How many s, p, d, f and g electrons does Am³³⁺ have?

The americium ion Am³³⁺ has 62 electrons and a fixed nucleus, with H = Σᵢ(−½∇ᵢ² − 95/rᵢ) + W (continuum, nonrelativistic, atomic units), where W sums 1/rᵢⱼ over 1891 pairs. Let n count the electrons with orbital angular momentum l. Bound ⟨n⟩ in an exact ground state, of energy E.

Bounds are rounded outwards (lower ones down, upper ones up). The gap and percentages come from the printed numbers.

The Hartree–Fock determinant [Kr] 4d¹⁰ 4f¹⁴ 5s² ¹S gives E ≤ −27202. So for any number t, a lower bound L on H + tn gives, in the ground state, t⟨n⟩ ≥ L − E ≥ L + 27202. Smearing the 62 electrons to Gaussians of width s lowers their repulsion, and their difference from a screening charge (charges q shaped like exp(−r²/a²)) has a positive Coulomb energy. Dropping that square gives Onsager's inequality W ≥ Σᵢu(rᵢ) − D, with u(r) = maxₛ[Σq erf(r/√(a² + s²))/r − 1/(√(2π)s)] and D = ΣΣqq′/√(π(a² + a′²)). That leaves independent electrons, whose lowest levels we add up. At t = 0, (q, a) = (1.7, 0.016), (6.6, 0.045), (16.5, 0.12), (36.4, 0.29) gives D ≤ 7994.84 (the unrounded sum of self-energies near 72.1, 386, 905, 1823 and cross terms near 265, 261, 240, 959, 924, 2159). At a few radii, with one term for each Gaussian and the smeared electron's self-energy last, adding the terms as rounded:

r | best s | u(r) | screened charge 95 − ru
0.01 | 0.011 | 91 + 158 + 154 + 141 − 36 = 508 | 89.9
0.02 | 0.014 | 69 + 149 + 153 + 141 − 28 = 484 | 85.3
0.05 | 0.022 | 33.7 + 111.1 + 144.5 + 139.8 − 18.1 = 411.0 | 74.5
0.1 | 0.036 | 17.0 + 65.1 + 122.3 + 135.3 − 11.1 = 328.6 | 62.1
0.2 | 0.060 | 8.5 + 33.0 + 79.6 + 120.2 − 6.6 = 234.7 | 48.1
0.5 | 0.15 | 3.40 + 13.20 + 32.99 + 70.59 − 2.66 = 117.52 | 36.2
1 | 0.40 | 1.70 + 6.60 + 16.49 + 36.25 − 1.00 = 60.04 | 35.0

Lower bounds on the filled levels of −½∇² − 95/r + u are 1s² −4019.25, 2s² −739.82, 2p⁶ −719.93, 3s² −218.05, 3p⁶ −207.93, 3d¹⁰ −188.66, 4s² −83.26, 4p⁶ −78.39, 4d¹⁰ −69.16, 4f¹⁴ −56.19, 5s² −42.75, so E ≥ −19608.62 − 7994.84 ≥ −27604. That gap, 402 or 1.5% of the upper bound's size, gets divided by t, so t can't be small, while a large t distorts the atom.

The term tn shifts every level of one l by t, so t > 0 bounds the count from below and t < 0 from above. Each time the screening is refitted and the levels are refilled. An l that the determinant leaves empty is only lowered. The table has the best t tried from a round series, and, if that gives information, a smaller and a larger one.

l | t | L | count
s | 100 | −26913 | ≥ 2.8
s | 200 | −26352 | ≥ 4.2
s | 500 | −25152 | ≥ 4.1
s | −30 | −27905 | ≤ 23.5
s | −70 | −28515 | ≤ 18.8
s | −150 | −30983 | ≤ 25.3
p | 70 | −26504 | ≥ 9.9
p | 150 | −25544 | ≥ 11.0
p | 300 | −24439 | ≥ 9.2
p | −20 | −28012 | ≤ 40.5
p | −50 | −28807 | ≤ 32.1
p | −100 | −30681 | ≤ 34.8
d | 70 | −26556 | ≥ 9.2
d | 150 | −25756 | ≥ 9.6
d | 300 | −25452 | ≥ 5.8
d | −20 | −28032 | ≤ 41.5
d | −50 | −28953 | ≤ 35.1
d | −100 | −30939 | ≤ 37.4
f | 3000 | −27288 | ≥ −0.1 (no information)
f | −20 | −27901 | ≤ 35.0
f | −50 | −28475 | ≤ 25.5
f | −100 | −30053 | ≤ 28.6
g | −20 | −27610 | ≤ 20.4
g | −50 | −27879 | ≤ 13.6
g | −100 | −29195 | ≤ 20.0

With the p levels raised by 150, (q, a) = (2.5, 0.018), (10.7, 0.062), (26.8, 0.18), (21.6, 0.41) gives D ≤ 7742.32 and, per electron, the lower bounds 1s² −4022.99, 2s² −744.30, 2p⁶ −574.49, 3s² −223.16, 3d¹⁰ −193.67, 4s² −86.90, 4d¹⁰ −72.86, 3p⁶ −63.06, 4f¹⁴ −60.24, 5s² −43.84, 5d⁶ −37.47, so H + tn ≥ −17801.16 − 7742.32 ≥ −25544. Compared with t = 0, the filling has 6 more in 5d, with 6 fewer in 4p. Hence the p count is ≥ (−25544 + 27202)/150 ≥ 11.0.

With the d levels lowered by 50, (q, a) = (3.3, 0.021), (14.9, 0.076), (24.1, 0.22), (19.1, 0.59) gives D ≤ 7007.88 and, per electron, the lower bounds 1s² −4038.03, 2s² −759.83, 2p⁶ −739.69, 3d¹⁰ −259.75, 3s² −239.06, 3p⁶ −229.01, 4d¹⁰ −133.67, 4s² −97.26, 4p⁶ −92.50, 5d¹⁰ −92.23, 6d⁶ −75.49, so H + tn ≥ −21945.00 − 7007.88 ≥ −28953. Compared with t = 0, the filling has 10 more in 5d and 6 more in 6d, with 14 fewer in 4f and 2 fewer in 5s. Hence the d count is ≤ (−28953 + 27202)/(−50) ≤ 35.1.

With the g levels lowered by 50, (q, a) = (2.2, 0.017), (9.2, 0.056), (17.5, 0.14), (32.3, 0.39) gives D ≤ 7155.26 and, per electron, the lower bounds 1s² −4037.33, 2s² −759.15, 2p⁶ −739.23, 3s² −236.27, 3p⁶ −226.42, 3d¹⁰ −207.70, 4s² −93.64, 4p⁶ −88.93, 4d¹⁰ −80.17, 5g¹⁶ −79.04, so H + tn ≥ −20723.60 − 7155.26 ≥ −27879. Compared with t = 0, the filling has 16 more in 5g, with 14 fewer in 4f and 2 fewer in 5s. Hence the g count is ≤ (−27879 + 27202)/(−50) ≤ 13.6.

Taking the best rows, and that each count lies between 0 and 62:

l | determinant | certified
s | 2 + 2 + 2 + 2 + 2 | 4.2 to 18.8
p | 6 + 6 + 6 | 11.0 to 32.1
d | 10 + 10 | 9.6 to 35.1
f | 14 | 0.0 to 25.5
g | 0 | 0.0 to 13.6

The lower bounds account for 24.8 of the 62 electrons, or 40%. The table shows a positive mean count for s, p and d, and leaves that open for f and g.